Effective mass along ∇z from the ground state's density, in a hexagonal lattice with space group P3̄m1

In the infinite continuum, H = −∇² + (∇²√ρ)/√ρ has ground state √ρ, where

ρ = 1 + 0.3 C₁ + 0.1 C₂
C₁ = cos x + cos y + cos(x − y)
C₂ = cos(x − z) + cos(y + z) + cos(x − y + z)

The coordinates are the phases of the reciprocal basis vectors, in which ∇² = ∂x² + ∂x∂y + ∂y² + 1.5∂z². For small k along ∇z the lowest band is φ|k|². Bound φ = m/m*, which is also a mean-field condensate's superfluid fraction at this density.

Bounds are rounded outwards (lower ones down, upper ones up). Percentages come from the printed numbers.

For periodic u, the state √ρ exp(iκ(z + u)) has energy κ²J, where J = ⟨ρ|∇(z + u)|²⟩ is a mean over the cell. The best u is exact to order κ², so φ = min J/1.5. Subdivision and a term-by-term estimate prove 0.24 ≤ ρ ≤ 2.2, so φ ≥ 0.24. By Cauchy–Schwarz, any conserved current also gives a lower bound. A uniform one gives φ ≥ 1/⟨1/ρ⟩ ≥ 0.85, and straight streamlines (Leggett) the mean of each line's harmonic mean, φ ≥ 0.98. At fixed z, ρ averages to 1, so no u(z) improves on φ ≤ 1.

Any u has a residual r = ∇·ρ∇(z + u), and correcting it would lower J by exactly ⟨r (−∇·ρ∇)⁻¹ r⟩. Replacing ρ there by its extremes puts the minimum between J − R/0.24 and J − R/2.2, where R = ⟨r (−∇²)⁻¹ r⟩. These seven waves are needed, with −∇²f = tf:

wave | t | mean square
f₁ = sin(x − z) − sin(y + z) − sin(x − y + z) | 2.5 | 3/2
f₂ = sin z | 1.5 | 1/2
f₃ = sin(x + z) − sin(y − z) − sin(x − y − z) | 2.5 | 3/2
f₄ = [cos(2x − y) + cos(x − 2y) + cos(x + y)] sin z | 4.5 | 3/4
f₅ = sin(2x − z) − sin(2y + z) − sin(2x − 2y + z) | 5.5 | 3/2
f₆ = sin(x + 2z) − sin(y − 2z) − sin(x − y − 2z) | 7 | 3/2
f₇ = sin(2x − 2z) − sin(2y + 2z) − sin(2x − 2y + 2z) | 10 | 3/2

∇z·∇C₁ = 0 and ∇z·∇C₂ = 1.5 f₁. So u = 0 has r = 0.15 f₁ and R = 0.15²×(3/2)/2.5 ≈ 0.01350, giving 0.962 ≤ φ ≤ 0.996, which gains nothing from below. Next vary u in f₁.

−∇·(C₁∇f₁) = −(9/4) f₂ − 2 f₃ − 3 f₄ + (7/4) f₅
−∇·(C₂∇f₁) = −(7/2) f₆ + (5/2) f₇

With coefficient c₁, J = 1.5 − 0.45 c₁ + 3.75 c₁². Near its minimum, u = 0.06 f₁ has J ≈ 1.48650 and
r = 0.0405 f₂ + 0.036 f₃ + 0.054 f₄ − 0.0315 f₅ + 0.021 f₆ − 0.015 f₇.
Then R ≈ 0.00221 (its largest parts being 35% from f₃, 25% from f₂ and 22% from f₄), so 0.9848 ≤ φ ≤ 0.9904. The best u has the symmetry of ∇z·∇ρ, and all such waves up to a cutoff give:

symmetrized waves in u | J/1.5 ≤ | φ ≥ | φ ≤ | width/(1 − φ) | time
4 with t ≤ 2.5 | 0.9902 | 0.9878 | 0.9900 | 21% | 1 ms
9 with t ≤ 6 | 0.98976 | 0.98909 | 0.98969 | 5.7% | 6 ms
20 with t ≤ 10.5 | 0.989539 | 0.989474 | 0.989532 | 0.55% | 1 ms
45 with t ≤ 20.5 | 0.9895177 | 0.9895128 | 0.9895172 | 0.042% | 6 ms
100 with t ≤ 37.5 | 0.98951596 | 0.98951579 | 0.98951594 | 0.0014% | 2 ms

So 1.01059514 ≤ m*/m ≤ 1.01059530. Second order in ρ − 1 gives 1 − 0.01350/1.5, which is provably too high, by about 14% of 1 − φ. Along ∇x, φ lies in [0.9288, 0.9289], so that direction is heavier.

Changing the modulation gives:

ρ | second order | certified φ
1 + 0.15 C₁ + 0.05 C₂ | 0.9978 | [0.9976, 0.9977]
1 + 0.1 C₂ | 0.9910 | [0.9909, 0.9910]
1 + 0.3 C₁ | 1 | 1